Barta's bound for the XXZ model on a 15-site fragment of the face-centred cubic lattice

For 15 spins 1/2, H = Σ (−SᵢˣSⱼˣ − SᵢʸSⱼʸ + 2 SᵢᶻSⱼᶻ) over 26 bonds: 1–3, 1–4, 2–5, 2–6, 3–4, 3–7, 4–7, 4–8, 5–6, 5–8, 5–9, 6–9, 7–8, 7–10, 7–11, 8–9, 8–11, 8–12, 9–12, 9–13, 10–11, 10–14, 11–14, 12–13, 12–15, 13–15. Bound the lowest energy E with total Sᶻ = 1/2, and the step from E to the lowest energy with Sᶻ = 3/2.

Bounds are rounded outwards (lower ones down, upper ones up) unless marked “about”, and the stars' minima are rounded down. Errors and the step's range come from the printed bounds.

Every exchange element is −1/2, though the graph has odd loops, so E ≥ min Hψ/ψ for any ψ > 0 on the 6435 configurations with 7 spins down. If a counts antiparallel bonds, ψ = 1 has Hψ/ψ = 13 − 1.5a. As a is at most 20 and averages 26×2×7×8/(15×14) = 208/15, −17 ≤ E ≤ −7.800.

Take ψ = tᵃ with t = 1.35. Exchanging an antiparallel bond's spins adds −½t^(the change in a) to the diagonal energy. The worst configuration at each a:
a | configurations | down spins of the worst | Hψ/ψ
20 | 1 | {1,2,7,8,9,14,15} | −7 − ½(4t⁻¹ + 12t⁻² + 4t⁻³) ≥ −12.587
19 | 24 | {1,2,7,8,9,13,14} | −6 − ½(t + 1 + 6t⁻¹ + 9t⁻² + 2t⁻³) ≥ −12.273
18 | 162 | {1,2,7,8,9,12,14} | −5 − ½(t² + t + 5 + 4t⁻¹ + 5t⁻² + 2t⁻³) ≥ −12.346
17 | 532 | {1,2,7,8,9,10,12} | −4 − ½(t² + 2t + 6 + 6t⁻¹ + 2t⁻²) ≥ −12.033
16 | 909 | {1,5,7,8,9,12,14} | −3 − ½(6t² + 2t + 2t⁻¹ + 4t⁻² + 2t⁻³) ≥ −12.063
15 | 1132 | {1,2,4,8,9,12,14} | −2 − ½(2t³ + 2t² + 4t + 4 + 2t⁻¹ + t⁻²) ≥ −11.998
14 | 1104 | {1,5,8…12} | −1 − ½(t⁴ + t³ + 4t² + 4t + 3 + t⁻¹) ≥ −12.107
13 | 912 | {1,4,5,8,9,12,14} | −½(t⁵ + t⁴ + t³ + 4t² + 5t + 1) ≥ −12.653
12 | 675 | {1,3,5,6,9,13,14} | 1 − ½(t⁵ + 2t⁴ + t³ + 2t² + 5t + 1) ≥ −11.492
11 | 454 | {4…9,11} | 2 − ½(t⁶ + t⁴ + t³ + 5t² + 3t) ≥ −10.499
10 | 266 | {2,3,4,5,7,8,11} | 3 − ½(t⁶ + t⁵ + t⁴ + t³ + 2t² + 4t) ≥ −9.683
9 | 152 | {1,2,3,5,6,9,14} | 4 − ½(t⁶ + t⁴ + 2t³ + 3t² + 2t) ≥ −7.232
8 | 74 | {1,2,3,4,6,7,10} | 5 − ½(t⁶ + t⁵ + t⁴ + t³ + t² + 3t) ≥ −6.096
7 | 28 | {1,2,3,4,7,10,14} | 6 − ½(t⁶ + t⁵ + t² + 3t + 1) ≥ −2.705
6 | 4 | {1,3,4,7,8,11,14} | 7 − ½(t⁵ + 2t⁴ + t² + t + t⁻¹) ≥ −0.521
5 | 4 | {1,3,4,7,8,10,11} | 8 − ½(t⁵ + 2t⁴ + t² + t) ≥ 0.850
3 | 2 | {1,3,4,7,10,11,14} | 10 − ½(t⁵ + 2t⁴) ≥ 4.436
So E ≥ −12.653. Raising t worsens the row a = 13, and lowering it a = 20. Numerically, those values of a hold 0.95% and 2.4% of the true state's weight.

For comparison, a star of d bonds with Sᶻ = m has its lowest level at −Δ/4 − ½√((d+1)²/4 + (Δ² − 1)m²) if |m| ≤ (d − 1)/2, where Δ = 2 is the zz coupling. Its polarized states, at Δd/4, lie higher. H is half the sum of the stars of 2, 3, 4, 5 and 6 bonds around every site, with the minima −0.5 − ½√(1.5² + 3×0.5²), −0.5 − ½√(2² + 3×1²), −0.5 − ½√(2.5² + 3×1.5²), −0.5 − ½√(3² + 3×2²) and −0.5 − ½√(3.5² + 3×2.5²), so E ≥ ½(−4×1.367 − 4×1.823 − 4×2.303 − 2×2.792 − 3.284) = −15.42.

The eigenvector certifies −10.92721 ≤ E ≤ −10.92720. Barta's and Rayleigh's bounds, each optimized, with parameters counted after symmetry and errors relative to that upper end:
  tᵃ (1 parameter): −12.603 (15%) and −10.534 (3.6%)
  a factor per bond and site (11 parameters, 0.1 s): −11.750 (7.5%) and −10.773 (1.4%)
  + pairs at distance 2 (19 parameters, 0.2 s): −11.302 (3.4%) and −10.877 (0.46%)
  + all pairs (25 parameters, 0.1 s): −11.295 (3.4%) and −10.908 (0.18%)
Rayleigh's best t is about 1.580, and at its unrounded value Barta's bound is about −20.4.

With 6 spins down, such functions give [−10.682, −10.215]. So by them alone the step lies between −10.682 + 10.908 = 0.226 and −10.215 + 11.295 = 1.08. That sector's eigenvector certifies [−10.22766, −10.22765], and the two eigenvectors narrow the difference to [0.69954, 0.69956].